A lower bound on the ¹D energy of W⁶⁸⁺ from three moments of the distance between electrons

In W⁶⁸⁺, N = 6 electrons move around a fixed nucleus of charge Z = 74. In atomic units their nonrelativistic Hamiltonian is H = Σ h_i + Σ 1/r_ij, with h = −½∇² − Z/r and the second sum over the 15 pairs. We bound E, the lowest energy with total spin S = 0, orbital angular momentum L = 2 and even parity, in the continuum and not just in a basis set. H conserves those and the z components of S and L, so we fix them all. States and levels of H always mean those of this sector. Working is shown rounded, but the final bounds have been verified in interval arithmetic from the exact integrals. Bounds on E are rounded outwards, and the windows between them come from the printed numbers. Some other working uses unrounded values, so its last digits may not match, and a number printed as zero may only be small.

Shells and pairs
The levels of h are −Z²/2n², which is −2738 for the K shell (1s) and −684.5 for the L shell (2s and 2p). Call everything orthogonal to them external, or X. There h ≥ −Z²/18 = −304.2. The lowest occupation of the shells is K²L⁴, with a one-electron energy of −(3/2)Z² = −8214. It has two ¹D terms, from the configurations A = 1s² 2s² 2p² and B = 1s² 2p⁴.

The mean of any function of r₁₂ in a pair state is a combination of the direct and exchange radial integrals F^k and G^k of its k-th Legendre component. For Z = 1 these are:
integral | r₁₂ | 1/r₁₂ | 1/r₁₂²
F⁰(1s,1s) | 35/16 | 5/8 | 2/3
F⁰(1s,2s) | 1007/162 | 17/81 | 0.09007
G⁰(1s,2s) | −896/19683 | 16/729 | 512/10935
F⁰(1s,2p) | 2549/486 | 59/243 | 0.08833
G¹(1s,2p) | −896/2187 | 112/2187 | 256/3645
F⁰(2s,2s) | 2167/256 | 77/512 | 4/105
F⁰(2s,2p) | 2001/256 | 83/512 | 17/420
G¹(2s,2p) | −837/256 | 45/512 | 3/56
F⁰(2p,2p) | 1815/256 | 93/512 | 11/210
F²(2p,2p) | −165/256 | 45/512 | 2/21

They scale as 1/Z, Z and Z². Here are the pair states at Z = 74, with the mean number of pairs that the ¹D terms have in each.
pair | number in A | number in B | integrals | ⟨r₁₂⟩ | ⟨1/r₁₂⟩ | ⟨1/r₁₂²⟩
1s² ¹S | 1 | 1 | F⁰ | 0.02956 | 46.25 | 3651
1s2s ¹S | 1 | 0 | F⁰ + G⁰ | 0.08339 | 17.16 | 749.6
1s2s ³S | 3 | 0 | F⁰ − G⁰ | 0.08462 | 13.91 | 236.8
1s2p ¹P° | 1 | 2 | F⁰ + (1/3)G¹ | 0.06903 | 19.23 | 611.9
1s2p ³P° | 3 | 6 | F⁰ − (1/3)G¹ | 0.07272 | 16.70 | 355.5
2s² ¹S | 1 | 0 | F⁰ | 0.1144 | 11.13 | 208.6
2s2p ¹P° | 1 | 0 | F⁰ + (1/3)G¹ | 0.09090 | 14.16 | 319.4
2s2p ³P° | 3 | 0 | F⁰ − (1/3)G¹ | 0.1204 | 9.828 | 123.9
2p² ¹S | 0 | 1/3 | F⁰ + (2/5)F² | 0.09232 | 16.04 | 495.4
2p² ³P | 0 | 3 | F⁰ − (1/5)F² | 0.09755 | 12.14 | 182.5
2p² ¹D | 1 | 8/3 | F⁰ + (1/25)F² | 0.09546 | 13.70 | 307.7
The pairs 2s² ¹S and 2p² ¹S have the same symmetry. The element between them, −G¹(2s,2p)/√3, is 0.02551 for r₁₂, −3.755 for 1/r₁₂ and −169.4 for 1/r₁₂². That is all that connects A and B, with a factor √3/3.

The upper bound
Summed over the pairs, the repulsion is 46.25 + 17.16 + 3·13.91 + 19.23 + 3·16.70 + 11.13 + 14.16 + 3·9.828 + 13.70 = 242.9 in A, likewise 263.2 in B, and −2.2 between them. The lower eigenvalue of that matrix is 242.7, so the hydrogenic state has the energy −7971.3. With Z − q in place of Z in its orbitals, it has −(3/2)(Z² − q²) + 3.280(Z − q). That is least at q = 1.09, and gives E ≤ −7973.0. Hydrogenic orbitals with the separate charges 73.7 for 1s, 72.4 for 2s and 71.4 for 2p, made orthogonal in order of n, give E ≤ −7973.9 from A alone.

A first lower bound
Bazley's inequality says that 1/r₁₂ ≥ Π(Π r₁₂ Π)⁻¹Π for any projector Π on pair states. For each pair we may choose Π according to where the other electrons are, since that commutes with everything that acts on the pair. Take Π to project on the KK, KL or LL pair states, whichever makes the number of K electrons 2. The resulting Hamiltonian conserves the occupation of the shells. With two K electrons, each pair within the K and L shells keeps a repulsion of 1/⟨r₁₂⟩. The exception is 2s² ¹S with 2p² ¹S, whose 2 × 2 matrix has to be inverted. That gives them 9.316 and 11.54, with −2.574 between them. All other pairs keep nothing.

In K²L⁴ the repulsion kept is 33.83 + 11.99 + 3·11.82 + 14.49 + 3·13.75 + 9.316 + 11.00 + 3·8.309 + 10.48 = 192.7 in A, likewise 207.8 in B, and −1.5 between them. The lower eigenvalue of that matrix is 192.6, which gives an energy of −8021.4. In K²L³X, the K and L electrons must have spin 1/2. Of such terms, 1s² 2s² 2p with 1s² 2p³ ²P° keeps the least repulsion, 33.83 + 11.99 + 3·11.82 + (1/2)·14.49 + (3/2)·13.75 + 9.316 + (1/2)·11.00 + (3/2)·8.309 = 136.4 in 1s² 2s² 2p, likewise 149.2 in 1s² 2p³, and −2.1 between them. The lower eigenvalue of that matrix is 136.1. In the same way, each other occupation that occurs in the sector has a floor under its energy.
occupation | one-electron energy ≥ | lowest term | repulsion kept | floor
K²L³X | −7833.7 | 1s² 2s² 2p with 1s² 2p³ ²P° | 136.1 | −7697.6
K²L²X² | −7453.4 | 1s² 2s² with 1s² 2p² ¹S | 90.0 | −7363.4
KL⁵ | −6160.5 | – | 0 | −6160.5
KL⁴X | −5780.2 | – | 0 | −5780.2
KL³X² | −5399.9 | – | 0 | −5399.9
L⁶ | −4107.0 | – | 0 | −4107.0
L⁵X | −3726.7 | – | 0 | −3726.7
L⁴X² | −3346.4 | – | 0 | −3346.4
Of the remaining occupations that symmetry doesn't rule out, K²LX³ has the lowest floor, −7015.6.
Every floor is higher, so E ≥ −8021.5.

Spending the spare energy
The other occupations have energy to spare, and we can trade it for more repulsion in the lowest one. Write V = 1/r₁₂, W = Π(Π r₁₂ Π)⁻¹Π and Q = 1 − Π. Bazley's inequality loses Δ = ΠVΠ − W. For any operator Y, expanding (1 − r₁₂Y)†V(1 − r₁₂Y) ≥ 0 gives V ≥ Y + Y† − Y†r₁₂Y. With Y = (1 − τ)W + τVΠ, that is V ≥ ΠVΠ − (1 − τ)²Δ + τ(QVΠ + ΠVQ). The last term takes the pair out of Π, and we remove it by completing a square with any κ > 0:
V ≥ ΠVΠ − (1 − τ)²Δ − τ²σ²/κ − κQ, where σ² = ΠV²Π − (ΠVΠ)².
The best τ is Δκ/(Δκ + σ²), which recovers τΔ. In return, a pair that is outside Π now attracts with strength κ. We use this only where the other electrons' shells are those of K²L⁴ less a pair in Π, with its own κ and τ for KK, KL and LL pairs, and keep Bazley's inequality elsewhere.

For example, 1s2p ³P° has Δ = 16.70 − 1/0.07272 = 2.95 and σ² = 355.5 − 16.70² = 76.5. For small κ a class of pairs recovers about κΔ²/σ². Summed over the pairs:
pairs | Δ | σ² | Δ²/σ² in A
KK | 12.4 | 1512 | 0.10
KL | 25.0 in A, 27.2 in B | 1057 in A, 943 in B | 0.59
LL | 12.8 in A, 15.8 in B, −0.682 between | 391 in A, 500 in B, −38.9 between | 0.42

Each other occupation pays for every pair whose removal leaves the same shells as removing a pair from K²L⁴. Its spare energy, the height of its floor above −8021.4, has to cover both that payment and the gain in the bound.
occupation | spare energy | payment
K²L³X | 323.8 | 2κ_KL + 3κ_LL
K²L²X² | 658.0 | κ_LL
KL⁵ | 1861 | 5κ_KK + 10κ_KL
KL⁴X | 2241 | κ_KK + 4κ_KL
KL³X² | 2621 | κ_KL
L⁶ | 3914 | 15κ_KK
L⁵X | 4295 | 5κ_KK
L⁴X² | 4675 | κ_KK

The occupation with the least to spare for each payment is K²L³X. A unit of its spare energy buys at first 0.59/2 = 0.30 from KL pairs or 0.42/3 = 0.14 from LL pairs. It pays nothing for KK pairs, so only the other occupations limit κ_KK. We optimize the prices in several forms, to two digits, and note which occupation has the least left over.
form | κ_KK | κ_KL | κ_LL | least left over | gain
all equal | 59 | 59 | 59 | K²L³X | 27.0
only KK pairs | 260 | 0 | 0 | L⁶ | 8.5
only KK and KL pairs | 140 | 110 | 0 | KL⁵ | 24.8
only KK and LL pairs | 250 | 0 | 100 | K²L³X | 18.1
all free | 200 | 78 | 45 | K²L³X | 31.5

The proof
KK pairs: σ²/κ is 1512/200 = 7.56, so take τ = 0.62 ≈ 12.4/(12.4 + 7.56). The loss is 0.38²·12.4 + 0.62²·7.56 = 4.70.
KL pairs: σ²/κ is 1057/78 = 13.6, so take τ = 0.65 ≈ 25.0/(25.0 + 13.6). The loss is 0.35²·25.0 + 0.65²·13.6 = 8.79 in A, 8.44 in B.
LL pairs: σ²/κ is 391/45 = 8.69, so take τ = 0.59 ≈ 12.8/(12.8 + 8.69). The loss is 0.41²·12.8 + 0.59²·8.69 = 5.17 in A, 6.52 in B, −0.415 between.
So K²L⁴ keeps a repulsion of 224.3 in A, 243.6 in B and −1.8 between them, with the lower eigenvalue 224.1, for an energy of −7989.9. After paying, the lowest other floors are −7697.6 − 2·78 − 3·45 = −7988.6 for K²L³X, −6160.5 − 5·200 − 10·78 = −7940.5 for KL⁵ and −7363.4 − 45 = −7408.4 for K²L²X².

Result
−7989.9 ≤ E ≤ −7973.9. The window of 16.0 is 6.6% of the hydrogenic state's repulsion, where Bazley's inequality alone left 47.6.